A particle on a graph of eight sites and nine bonds with two leads

A particle hops with amplitude −1 along the bonds 1–2, 1–3, 1–4, 2–5, 3–5, 4–5, 5–6, 5–7, 5–8, and along semi-infinite chains: one at site 4 and one at site 6. The graph's sites have energies ε, and the chains' sites 0. Is the bottom of the spectrum, E₀, a bound state below the band edge −2?
  (a) ε = (1, 0, 2, 2, 2, 0, 0, 2)
  (b) ε = (0, 0, 0, 0, 1, 1, 0, 0)
  (c) ε = (2, 1, 1, 2, 3, 3, 1, 2)
  (d) ε = (0, 1, 1, 0, 1, 0, 0, 1)

Bounds are rounded outwards (lower ones down, upper ones up). Percentages come from the rounded numbers as printed.

(a) No hopping is positive, so for any positive ψ, H minus the ratios Hψ/ψ is a sum of squares. The least ratio is therefore a lower bound, even if ψ is not normalizable. Let ψ change by a factor x with each step out along a chain, where the ratio is then −x − 1/x. With x = 1 and ψ = (3, 4, 2, 3, 4, 4, 2, 1), Hψ on the graph is
  3 − 4 − 2 − 3 = −6, −3 − 4 = −7, 4 − 3 − 4 = −3, 6 − 3 − 4 − 3 = −4, 8 − 4 − 2 − 3 − 4 − 2 − 1 = −8, −4 − 4 = −8, −4, 2 − 4 = −2
The least ratio is −2 there and −2 outside, so E₀ ≥ −2. So nothing binds below the band. Long waves on a chain approach −2, so E₀ = −2.

(b) With x = 1/2 and ψ = (19, 15, 15, 19, 20, 7, 8, 8), Hψ is
  −15 − 15 − 19 = −49, −19 − 20 = −39, −19 − 20 = −39, −19 − 20 − 19/2 = −97/2, 20 − 15 − 15 − 19 − 7 − 8 − 8 = −52, 7 − 20 − 7/2 = −33/2, −20, −20
The least ratio is −13/5 there and −5/2 outside, so E₀ ≥ −13/5 = −2.6.

For an upper bound, take x = 1/2 and ψ = (8, 6, 6, 8, 8, 3, 3, 3). A chain at site i has the amplitudes ψᵢx, ψᵢx², …, which add ψᵢ²x²/(1 − x²) to the squared norm and −2ψᵢ²x/(1 − x²) to the energy. Over the chains Σψᵢ² = 73, so ⟨H⟩ = [−2(48 + 48 + 64 + 48 + 48 + 64 + 24 + 24 + 24) + 64 + 9 − 73·(4/3)]/[291 + 73·(1/3)] = −2425/946 ≤ −2.5634. As that is below −2, the particle binds.

Hence −2.6 ≤ E₀ ≤ −2.5634, a gap of 6.5% of the trial state's binding energy (2.5634 − 2 = 0.5634). Numerically (uncertified) E₀ ≈ −2.5676, so the lower bound has 89% of the slack.

(c) With x = 1 and ψ = (3, 3, 3, 3, 3, 1, 2, 1), Hψ is
  6 − 3 − 3 − 3 = −3, 3 − 3 − 3 = −3, 3 − 3 − 3 = −3, 6 − 3 − 3 − 3 = −3, 9 − 3 − 3 − 3 − 1 − 2 − 1 = −4, 3 − 3 − 1 = −1, 2 − 3 = −1, 2 − 3 = −1
The least ratio is −4/3 there and −2 outside, so E₀ ≥ −2. So nothing binds below the band. Long waves on a chain approach −2, so E₀ = −2.

(d) With x = 5/9 and ψ = (19, 12, 12, 22, 22, 12, 10, 7), Hψ is
  −12 − 12 − 22 = −46, 12 − 19 − 22 = −29, 12 − 19 − 22 = −29, −19 − 22 − 110/9 = −479/9, 22 − 12 − 12 − 22 − 12 − 10 − 7 = −53, −22 − 20/3 = −86/3, −22, 7 − 22 = −15
The least ratio is −46/19 there and −106/45 outside, so E₀ ≥ −46/19 ≥ −2.4211.

For an upper bound, take x = 1/2 and ψ = (6, 4, 4, 7, 7, 4, 3, 2). Over the chains Σψᵢ² = 65, so ⟨H⟩ = [−2(24 + 24 + 42 + 28 + 28 + 49 + 28 + 21 + 14) + 16 + 16 + 49 + 4 − 65·(4/3)]/[195 + 65·(1/3)] = −1553/650 ≤ −2.3892. As that is below −2, the particle binds.

Hence −2.4211 ≤ E₀ ≤ −2.3892, a gap of 8.2% of the trial state's binding energy (2.3892 − 2 = 0.3892). Numerically E₀ ≈ −2.3922, so the lower bound has 91% of the slack.